A parabolic quantum dot with Rashba coupling in a magnetic field

An electron in the continuum plane has H = ½π² + 18r² + 1.5(σ_xπ_y − σ_yπ_x) + ½σ_z, with π = p + 1.75(−y, x) for a field B = 3.5, Pauli matrices σ and ħ = m = e = 1. Enclose E, the lowest level with J = L_z + σ_z/2 = −1/2.

Bounds, including intermediate ones, are rounded outwards (lower ones down, upper ones up). Relative gaps and percentages come from the printed numbers.

The Fock–Darwin frequencies are Ω = √(36 + 3.0625) = 6.25 and Ω ± B/2 = 8 and 4.5. With n₊ and n₋ circular quanta, L_z = n₊ − n₋ and the energy is 6.25 + 8n₊ + 4.5n₋ + ½σ_z. The coupling raises n₊ while turning ↑ to ↓, with the squared element (1.5·8)²(n₊ + 1)/6.25 = 23.04(n₊ + 1), and raises n₋ while turning ↓ to ↑, with 7.29(n₋ + 1). The sector is a chain with energies aᵢ and bonds bᵢ from i to i + 1:
i | n₊, n₋, spin | aᵢ | bᵢ²
0 | 0, 0, ↓ | 5.75 | 7.29
1 | 0, 1, ↑ | 11.25 | 23.04
2 | 1, 1, ↓ | 18.25 | 14.58
3 | 1, 2, ↑ | 23.75 | 46.08
4 | 2, 2, ↓ | 30.75 | 21.87
5 | 2, 3, ↑ | 36.25 | 69.12
6 | 3, 3, ↓ | 43.25 | 29.16
7 | 3, 4, ↑ | 48.75 | 92.16

Read as a gauge field, the coupling costs 2.25, and the diamagnetic inequality gives H ≥ 6 − 2.25 − 0.5 = 3.25. Completing a square on each mode instead leaves 6.25 + 0.5 − 2.88 for ↑ and 6.25 − 0.5 − 1.62 for ↓, so H ≥ 3.87.

Cutting the chain gives upper bounds. For lower bounds, Cauchy–Schwarz trades each bond b of the tail for shifts −w and −b²/w of its two sites. If the tail then stays above ε, there are at most as many levels below ε as negative pivots dᵢ = aᵢ − ε − bᵢ²/dᵢ₊₁.

Keep 3 sites, with w alternating between 0.86 and 1.9 from b₂ on. Site 3 becomes 23.75 − 1.9 − 14.58/0.86 ≥ 4.896, and site 4 becomes 30.75 − 0.86 − 46.08/1.9 ≥ 5.637. Every two sites these rise by 4.0 and 0.37. At ε = 4.334:
  d₂ = 13.916 − 0.86 ≈ 13.056
  d₁ = 6.916 − 23.04/13.056 ≈ 5.1513
  d₀ = 1.416 − 7.29/5.1513 ≈ 0.00082
With no negative pivots, E ≥ 4.334. The plain cut at ε = 4.358 has
  d₂ = 13.892
  d₁ = 6.892 − 23.04/13.892 ≈ 5.2335
  d₀ = 1.392 − 7.29/5.2335 ≈ −0.00095
With one negative pivot, E ≤ 4.358.

Keep 6 sites, with w alternating between 1.9 and 0.69 from b₅ on. Site 6 becomes 43.25 − 0.69 − 69.12/1.9 ≥ 6.1810526, and site 7 becomes 48.75 − 1.9 − 29.16/0.69 ≥ 4.5891304. Every two sites these rise by 0.37 and 1.9. At ε = 4.3355453:
  d₅ = 31.9144547 − 1.9 ≈ 30.0145
  d₄ = 26.4144547 − 21.87/30.0145 ≈ 25.68581
  d₃ = 19.4144547 − 46.08/25.68581 ≈ 17.620468
  d₂ = 13.9144547 − 14.58/17.620468 ≈ 13.0870079
  d₁ = 6.9144547 − 23.04/13.0870079 ≈ 5.15393005
  d₀ = 1.4144547 − 7.29/5.15393005 ≈ 0.00000011
With no negative pivots, E ≥ 4.3355453. The plain cut at ε = 4.3355494 has
  d₅ = 31.9144506
  d₄ = 26.4144506 − 21.87/31.91445 ≈ 25.7291811
  d₃ = 19.4144506 − 46.08/25.7291811 ≈ 17.62348804
  d₂ = 13.9144506 − 14.58/17.62348804 ≈ 13.087145587
  d₁ = 6.9144506 − 23.04/13.087145587 ≈ 5.153944472
  d₀ = 1.4144506 − 7.29/5.153944472 ≈ −0.000000029
With one negative pivot, E ≤ 4.3355494.

In exact arithmetic, with gaps relative to the oscillator energy 6.25:
sites | first w | lower | upper | relative gap | seconds
1 | 1.5 | 4.2 | 5.8 | 0.26 | 0.03
2 | 1.9 | 4.30 | 4.65 | 0.056 | 0.04
3 | 0.86 | 4.334 | 4.358 | 0.0038 | 0.04
4 | 1.9 | 4.3354 | 4.3377 | 3.7e-4 | 0.04
5 | 0.73 | 4.335545 | 4.335611 | 1.1e-5 | 0.04
6 | 1.9 | 4.3355453 | 4.3355494 | 6.6e-7 | 0.04
8 | 1.9 | 4.3355455907 | 4.3355455939 | 5.1e-10 | 0.04

The eigenstate's weights on sites 0 to 5 are about 0.7615, 0.2090, 0.0281, 0.0013, 9.2e-5 and 2.2e-6 (uncertified). They give ⟨σ_z⟩ ≈ −0.579. Second-order perturbation theory from site 0 gives 5.75 − 7.29/5.5 ≈ 4.4245, which is above the best upper bound by 1.4% of 6.25.

The lowest level at six values of J:
J | without the coupling | lower | upper
3/2 | 14.75 | 10.46594 | 10.46595
1/2 | 6.75 | 4.18902 | 4.18903
−1/2 | 5.75 | 4.33554 | 4.33555
−3/2 | 10.25 | 7.88959 | 7.88960
−5/2 | 14.75 | 11.62358 | 11.62359
−7/2 | 19.25 | 15.46147 | 15.46148
Of these, J = 1/2 is the lowest. Any other J has n₊ ≥ 2 or n₋ ≥ 4, so its quanta carry at least 16. Completing squares with a share 0.4 of that energy absorbs the coupling, and leaves at least 6.25 + 0.6·16 + min(0.5 − 2.88/0.4, −0.5 − 1.62/0.4) ≥ 9.150, so J = 1/2 is the ground state.